Ising model on the edge-centred cubic lattice: how to share the energy among clusters

The infinite edge-centred cubic lattice consists of the integer points (x, y, z) with no odd coordinate (type A) or one (type B), with metric R² = x² + y² + z². Each site has a spin σ = ±1, and H = Σ J σᵢσⱼ, counting each pair once, with couplings labelled by symmetry class.

class | R² | example | pairs per site
1 | 1 | (0,0,0) to (1,0,0), A–B | 3/2
2 | 2 | (1,0,0) to (0,1,0), B–B | 3
3 | 4 | (0,1,0) to (2,1,0), B–B, no site at its midpoint | 3/2

Bound the ground-state energy per site, E₀, for (J₁, J₂, J₃) = (3, 1, 1), (−4, 3, 4) and (8, 6, 3).

With spatial averages C = ⟨σᵢσⱼ⟩, the energy per site is E = (3/2)J₁C₁ + 3J₂C₂ + (3/2)J₃C₃. If a cluster's energy ε averages to E over its symmetry images, then E₀ ≥ min ε. Equal shares divide each coefficient by the number of such terms in the cluster. Optimized shares, from a linear program, move weight between terms that are congruent under the lattice's symmetries. Consistent marginals also allow differences of congruent products that are not in H, which average to zero too. Every bound is checked exactly on all states. The clusters need not be nested, and a site's letter also stands for its value.

sites | cluster | terms in C₁, C₂, C₃ | states up to symmetry
5 | a (0,0,0), b (1,0,0), c (0,1,0), d (2,1,0), e (1,2,0) | 2, 4, 2 | 20
10 | a (0,0,−1), b (2,0,−1), c (0,−1,0), d (2,−1,0), e (0,0,0), f (2,0,0), g (0,1,0), k (2,1,0), l (0,0,1), m (2,0,1) | 8, 8, 4 | 123
11 | a (0,0,−1), b (2,0,−1), c (0,−1,0), d (2,−1,0), e (0,0,0), f (1,0,0), g (2,0,0), k (0,1,0), l (2,1,0), m (0,0,1), o (2,0,1) | 10, 16, 4 | 246
13 | a (0,0,−1), b (2,0,−1), c (0,−1,0), d (2,−1,0), e (−1,0,0), f (0,0,0), g (1,0,0), k (2,0,0), l (3,0,0), m (0,1,0), o (2,1,0), p (0,0,1), r (2,0,1) | 12, 24, 4 | 932

The 5-site cluster can be checked by hand. The table below lists its states up to symmetry and a flip of all spins, with their sums of the terms in C₁, C₂, C₃, and their energies.
For (3, 1, 1), equal shares for (C₁, C₂, C₃) are (9/4, 3/4, 3/4), which gives ε₁ ≥ −6. Adding (3/16)de − (9/16)(bd + ce) + (15/16)bc, which averages to 0, gives ε₁′ ≥ −15/4.
For (−4, 3, 4), equal shares are (−3, 9/4, 3), which gives ε₂ ≥ −12. Adding (3/2)de − (3/4)(bd + ce), which averages to 0, gives ε₂′ ≥ −9.
For (8, 6, 3), equal shares are (6, 9/2, 9/4), which gives ε₃ ≥ −33/2. Adding (3/2)de − (3/4)(bd + ce), which averages to 0, gives ε₃′ ≥ −27/2.

abcde | sums of its terms | 4ε₁ | 4ε₁′ | 4ε₂ | 2ε₂′ | 4ε₃ | 2ε₃′
+++++ | 2, 4, 2 | 36 | 36 | 36 | 18 | 138 | 69
++++− | 2, 0, 0 | 18 | 21 | −24 | −15 | 48 | 21
+++−− | 2, 0, −2 | 12 | 21 | −48 | −18 | 30 | 21
++−++ | 0, 0, 0 | 0 | −3 | 0 | 3 | 0 | 3
++−+− | 0, 0, −2 | −6 | −15 | −24 | −18 | −18 | −15
++−−+ | 0, −4, 2 | −6 | −6 | −12 | −6 | −54 | −27
++−−− | 0, 0, 0 | 0 | −3 | 0 | 3 | 0 | 3
+−−++ | −2, 0, −2 | −24 | −15 | 0 | 6 | −66 | −27
+−−+− | −2, 0, 0 | −18 | −15 | 24 | 9 | −48 | −27
+−−−− | −2, 4, 2 | 0 | 0 | 84 | 42 | 42 | 21

For (3, 1, 1), take σ = −1 only at (0,0,0), (2,1,0), (1,2,0), (2,0,1), (0,2,1), (1,0,2), (0,1,2), with periods (2,2,2), (2,−2,2), (−2,2,2) (16-site cell). Its moments (C₁, C₂, C₃) are (−1/2, 0, −1), so E₀ ≤ −15/4. The table gives a lowest state of each cluster under equal shares, and its lower bounds. Gaps, in brackets, are relative to the ordering energy (a uniformly random configuration’s energy minus this one’s), 15/4. Consistent marginals gain nothing over optimized shares on these clusters. An entry “same” repeats the bound to its left.

sites | lowest state | equal | optimized
5 | +−−++ | −6 (60%) | −15/4
10 | +−−+++−++− | −9/2 (20%) | same
11 | +−−++−+−++− | −39/10 (4.0%) | −15/4
13 | +−−++−+−+−++− | −4 (6.7%) | −15/4

So E₀ = −15/4. On 5 sites equal shares pick +−−++, which, averaged over the cluster's symmetries, gives ⟨bd⟩ = −1 but ⟨de⟩ = 1, although these are congruent.

For (−4, 3, 4), take σ = −1 only at (0,0,0), (1,0,0), (3,0,0), (0,1,0), (0,3,0), (0,0,1), (0,0,3), with periods (2,2,2), (2,−2,2), (−2,2,2) (16-site cell). Its moments are (1/2, 0, −1), so E₀ ≤ −9. Gaps, in brackets, are relative to the ordering energy, 9. Consistent marginals gain nothing over optimized shares on these clusters.

sites | lowest state | equal | optimized
5 | +++−− | −12 (33%) | −9
10 | +−−+++−++− | −15 (67%) | same
11 | +−−++++−++− | −117/10 (30%) | −9
13 | +−−++++++−++− | −11 (22%) | −9

So E₀ = −9.

For (8, 6, 3), take σ = −1 only at (0,0,0), (0,2,0), (1,2,0), (0,0,1), (0,1,2), (1,2,2), (0,3,2), (0,0,3), with periods (2,0,2), (2,0,−2), (0,4,0) (16-site cell). Its moments are (−1/3, −1/3, −1/3), so E₀ ≤ −23/2. Gaps, in brackets, are relative to the ordering energy, 23/2. Consistent marginals gain nothing over optimized shares on these clusters.

sites | lowest state | equal | optimized
5 | +−−++ | −33/2 (43%) | −27/2 (17%)
10 | +−−+++−++− | −45/2 (96%) | same
11 | +−−++−+−++− | −159/10 (38%) | −23/2
13 | +−−++−+−+−++− | −29/2 (26%) | −23/2

So E₀ = −23/2.

The linear programs for the two largest clusters took 0.1 s on 11 sites and 0.3 s on 13 sites.